Effective mass along ∇x from the ground state's density, in a hexagonal lattice with space group P6̄c2

In the infinite continuum, H = −∇² + (∇²√ρ)/√ρ has ground state √ρ, where

ρ = 1 − 0.15 C₁ − 0.2 C₂
C₁ = sin x − sin y − sin(x − y)
C₂ = [sin(2x − y) − sin(x − 2y) − sin(x + y)] sin z

The coordinates are the phases of the reciprocal basis vectors, in which ∇² = ∂x² + ∂x∂y + ∂y² + 0.5∂z². For small k along ∇x the lowest band is φ|k|². Bound φ = m/m*, which is also a mean-field condensate's superfluid fraction at this density.

Bounds are rounded outwards (lower ones down, upper ones up). Percentages come from the printed numbers.

For periodic u, the state √ρ exp(iκ(x + u)) has energy κ²J, where J = ⟨ρ|∇(x + u)|²⟩ is a mean over the cell. The best u is exact to order κ², so φ = min J. Subdividing the cell proves 0.44 ≤ ρ ≤ 1.56, so φ ≥ 0.44. By Cauchy–Schwarz, any conserved current also gives a lower bound. A uniform one gives φ ≥ 1/⟨1/ρ⟩ ≥ 0.93. At fixed x, ρ averages to 1 − 0.15 sin x, so the best u(x) gives the harmonic mean of that, φ ≤ 0.989.

Any u has a residual r = ∇·ρ∇(x + u), and correcting it would lower J by exactly ⟨r (−∇·ρ∇)⁻¹ r⟩. Replacing ρ there by its extremes puts the minimum between J − R/0.44 and J − R/1.56, where R = ⟨r (−∇²)⁻¹ r⟩. These 20 waves are needed, with −∇²f = tf:

wave | t | mean square
f₁ = cos x | 1 | 1/2
f₂ = cos y + cos(x − y) | 1 | 1
f₃ = cos(2x − y) sin z − cos(x + y) sin z | 3.5 | 1/2
f₄ = sin x | 1 | 1/2
f₅ = sin y + sin(x − y) | 1 | 1
f₆ = sin y sin z − sin(x − y) sin z | 1.5 | 1/2
f₇ = sin(2x − y) + sin(x + y) | 3 | 1
f₈ = sin 2x | 4 | 1/2
f₉ = sin 2y + sin(2x − 2y) | 4 | 1
f₁₀ = sin 2y sin z − sin(2x − 2y) sin z | 4.5 | 1/2
f₁₁ = sin(2x − y) cos 2z + sin(x + y) cos 2z | 5 | 1/2
f₁₂ = sin(3x − y) sin z − sin(2x + y) sin z | 7.5 | 1/2
f₁₃ = sin(3x − 2y) sin z − sin(x + 2y) sin z | 7.5 | 1/2
f₁₄ = sin(2x − 3y) sin z + sin(x − 3y) sin z | 7.5 | 1/2
f₁₅ = sin 3x | 9 | 1/2
f₁₆ = sin 3y + sin(3x − 3y) | 9 | 1
f₁₇ = sin 3x cos 2z | 11 | 1/4
f₁₈ = sin 3y cos 2z + sin(3x − 3y) cos 2z | 11 | 1/2
f₁₉ = sin(4x − 2y) + sin(2x + 2y) | 12 | 1
f₂₀ = sin(4x − 2y) cos 2z + sin(2x + 2y) cos 2z | 14 | 1/2

∇x·∇C₁ = f₁ − 0.5 f₂ and ∇x·∇C₂ = 1.5 f₃. So u = 0 has r = −0.15 f₁ + 0.075 f₂ − 0.3 f₃ and R = 0.15²×(1/2)/1 + 0.075²×1/1 + 0.3²×(1/2)/3.5 ≈ 0.02973, giving 0.932 ≤ φ ≤ 0.981. Next vary u in f₁, f₂ and f₃.

−∇·(C₁∇f₁) = (1/4) f₅ − (3/4) f₇ + f₈
−∇·(C₂∇f₁) = (1/4) f₆ + (1/2) f₁₀ + (5/4) f₁₂
−∇·(C₁∇f₂) = −(1/2) f₄ + (1/4) f₅ + (3/4) f₇ − f₉
−∇·(C₂∇f₂) = −(1/4) f₆ − (1/2) f₁₀ + (5/4) f₁₃ − (5/4) f₁₄
−∇·(C₁∇f₃) = f₆ − (7/4) f₁₀ + (5/2) f₁₂ − (5/2) f₁₃
−∇·(C₂∇f₃) = (3/8) f₇ − (5/8) f₁₁ − (9/4) f₁₅ − (9/8) f₁₆ + (11/4) f₁₇ + (11/8) f₁₈ + (3/2) f₁₉ − (7/4) f₂₀

With coefficients c₁, c₂ and c₃, J = 1 + 0.15 c₁ − 0.15 c₂ + 0.3 c₃ + 0.5 c₁² + c₂² + 1.75 c₃². Near its minimum, u = −0.15 f₁ + 0.07 f₂ − 0.09 f₃ has J ≈ 0.97033 and
r = 0.005 f₂ + 0.015 f₃ − 0.00525 f₄ − 0.003 f₅ − 0.0245 f₆ + 0.018 f₇ − 0.0225 f₈ − 0.0105 f₉ + 0.001625 f₁₀ + 0.01125 f₁₁ − 0.07125 f₁₂ + 0.05125 f₁₃ − 0.0175 f₁₄ + 0.0405 f₁₅ + 0.02025 f₁₆ − 0.0495 f₁₇ − 0.02475 f₁₈ − 0.027 f₁₉ + 0.0315 f₂₀.
Then R ≈ 0.00134 (its largest parts being 25% from f₁₂, 15% from f₆ and 13% from f₁₃), so 0.9672 ≤ φ ≤ 0.9695. The best u has the symmetry of ∇x·∇ρ, and all such waves up to a cutoff give:

symmetrized waves in u | J ≤ | φ ≥ | φ ≤ | width/(1 − φ) | time
17 with t ≤ 3.5 | 0.9700 | 0.9677 | 0.9694 | 5.5% | 6 ms
47 with t ≤ 7.5 | 0.96927 | 0.96849 | 0.96905 | 1.8% | 2 ms
105 with t ≤ 13.5 | 0.96898 | 0.96881 | 0.96893 | 0.39% | 7 ms
238 with t ≤ 25 | 0.9688998 | 0.9688902 | 0.9688971 | 0.022% | 16 ms
470 with t ≤ 39 | 0.96889527 | 0.96889463 | 0.96889509 | 0.0015% | 34 ms

So 1.03210348 ≤ m*/m ≤ 1.03210398. Second order in ρ − 1 gives 1 − 0.02973, which is provably too high, by about 4.4% of 1 − φ. Along ∇z, φ lies in [0.9955, 0.9956], so that direction is lighter.

Changing the modulation gives:

ρ | second order | certified φ
1 − 0.075 C₁ − 0.1 C₂ | 0.9926 | [0.9924, 0.9925]
1 − 0.2 C₂ | 0.9871 | [0.9868, 0.9869]
1 − 0.15 C₁ | 0.9831 | [0.9827, 0.9828]